XY chain of seven spins with a uniform cavity mode

With Pauli matrices X, Y, Z, and no cut-off on the quanta, whose energy is the unit,
H = h + a†a + gV(a + a†), g = 0.2,
h = 0.5(X₁ + X₂ + X₃ + X₄ + X₅ + X₆ + X₇) − 0.5(X₁X₂ + Y₁Y₂ + X₂X₃ + Y₂Y₃ + X₃X₄ + Y₃Y₄ + X₄X₅ + Y₄Y₅ + X₅X₆ + Y₅Y₆ + X₆X₇ + Y₆Y₇),
V = Z₁ + Z₂ + Z₃ + Z₄ + Z₅ + Z₆ + Z₇.
Enclose the lowest energy E.

Bounds are rounded outwards (lower ones down, upper ones up). Gaps come from the printed numbers.

h has the lowest level −6.9163. With |A|² = A†A, dropping |a + gV|² leaves h − 0.04V² ≥ −7.084, where
V² = 7 + 2(Z₁Z₂ + Z₁Z₃ + Z₁Z₄ + Z₁Z₅ + Z₁Z₆ + Z₁Z₇ + Z₂Z₃ + Z₂Z₄ + Z₂Z₅ + Z₂Z₆ + Z₂Z₇ + Z₃Z₄ + Z₃Z₅ + Z₃Z₆ + Z₃Z₇ + Z₄Z₅ + Z₄Z₆ + Z₄Z₇ + Z₅Z₆ + Z₅Z₇ + Z₆Z₇).
The bound ignores the commutators
C = [h, V] = −i(Y₁ + Y₂ + Y₃ + Y₄ + Y₅ + Y₆ + Y₇),
D = [V, C] = −2(X₁ + X₂ + X₃ + X₄ + X₅ + X₆ + X₇),
C†C = 7 + 2(Y₁Y₂ + Y₁Y₃ + Y₁Y₄ + Y₁Y₅ + Y₁Y₆ + Y₁Y₇ + Y₂Y₃ + Y₂Y₄ + Y₂Y₅ + Y₂Y₆ + Y₂Y₇ + Y₃Y₄ + Y₃Y₅ + Y₃Y₆ + Y₃Y₇ + Y₄Y₅ + Y₄Y₆ + Y₄Y₇ + Y₅Y₆ + Y₅Y₇ + Y₆Y₇).

Eigenstates have ⟨[H, Va]⟩ = ⟨(C − V)a − gV²⟩ = 0. Adding cg times this and its adjoint turns the square into |a + g(1 − c)V − gcC|², and leaves h − g²[(1 + c²)V² − c(1 − c)D + c²C†C]. Its lowest level, a lower bound on E for any c, is at least −7.029 at c = 0.15, −7.022 at 0.2, −7.020 at 0.25, −7.024 at 0.3 and −7.048 at 0.4 (near the best of eleven values tried, 70 ms in all). For c = 0.25 the operator is
h − 0.0425V² + 0.0075D − 0.0025C†C = −0.315 + 0.485(X₁ + X₂ + X₃ + X₄ + X₅ + X₆ + X₇) − 0.5(X₁X₂ + X₂X₃ + X₃X₄ + X₄X₅ + X₅X₆ + X₆X₇) − 0.505(Y₁Y₂ + Y₂Y₃ + Y₃Y₄ + Y₄Y₅ + Y₅Y₆ + Y₆Y₇) − 0.085(Z₁Z₂ + Z₁Z₃ + Z₁Z₄ + Z₁Z₅ + Z₁Z₆ + Z₁Z₇ + Z₂Z₃ + Z₂Z₄ + Z₂Z₅ + Z₂Z₆ + Z₂Z₇ + Z₃Z₄ + Z₃Z₅ + Z₃Z₆ + Z₃Z₇ + Z₄Z₅ + Z₄Z₆ + Z₄Z₇ + Z₅Z₆ + Z₅Z₇ + Z₆Z₇) − 0.005(Y₁Y₃ + Y₁Y₄ + Y₁Y₅ + Y₁Y₆ + Y₁Y₇ + Y₂Y₄ + Y₂Y₅ + Y₂Y₆ + Y₂Y₇ + Y₃Y₅ + Y₃Y₆ + Y₃Y₇ + Y₄Y₆ + Y₄Y₇ + Y₅Y₇).

The adiabatic bound works with the coordinate q = (a + a†)/2 instead. The zero-point energy of an oscillator of frequency κ gives a†a ≥ (1 − κ²)q² − (1 − κ)/2, and what is left can be minimized at each q. The lowest level of h + 0.4qV is concave in q, so it lies above its chords, and its slope is at most 2.8 in size. At q = 0, ±0.2, …, ±1.6 it is at least −6.917, −6.931, −6.973, −7.043, −7.141, −7.267, −7.421, −7.603, −7.813. With κ = 0.65 the worst piece is −6.917 − 0.07q + 0.5775q² − 0.175, at q ≈ 0.061, so E ≥ −7.095. A finer and wider grid gives −7.017 at κ = 0.8, and a coherent state at q = 0 gives E ≤ −6.916.

Ritz gives −6.9721 with 1 quantum, −6.97803 with 2 and −6.9788018 with 4. From below, E ≥ x if every 128×128 pivot Fₙ = h + n − x − (n + 1)g²VFₙ₊₁⁻¹V is positive, where a completed square shows Fₙ ≥ n/2 for large n. With that and Ritz at 19 quanta, E is in [−6.9788107, −6.9788106] (0.4 s). Relative to the shift from h's level (≈ 0.0625) the gaps are 168% (square), 66% (commutator) and 61% (adiabatic).

uncertified means | h | V² | D | C†C
lowest level at c = 0 | −6.90 | 4.69 | 13.32 | 9.61
at c = 0.25 | −6.90 | 4.58 | 13.29 | 9.80
Ritz state, with ⟨a†a⟩ ≈ 0.032 | −6.87 | 4.29 | 13.05 | 11.22

As g varies, with the lower bounds on the left:
g | square | commutator (c) | adiabatic (κ) | E | coherent state
0.05 | −6.926 | −6.923 (0.25) | −6.924 (0.985) | [−6.920, −6.919] | −6.916
0.1 | −6.955 | −6.940 (0.25) | −6.942 (0.95) | [−6.931, −6.930] | −6.916
0.15 | −7.006 | −6.971 (0.25) | −6.977 (0.88) | [−6.950, −6.949] | −6.916
0.2 | −7.084 | −7.020 (0.25) | −7.017 (0.8) | [−6.979, −6.978] | −6.916
0.3 | −7.378 | −7.228 (0.25) | −7.193 (0.45) | [−7.098, −7.097] | −6.916
0.4 | −8.734 | −8.693 (0.05) | −8.978 (0.05) | [−8.537, −8.536] | −8.485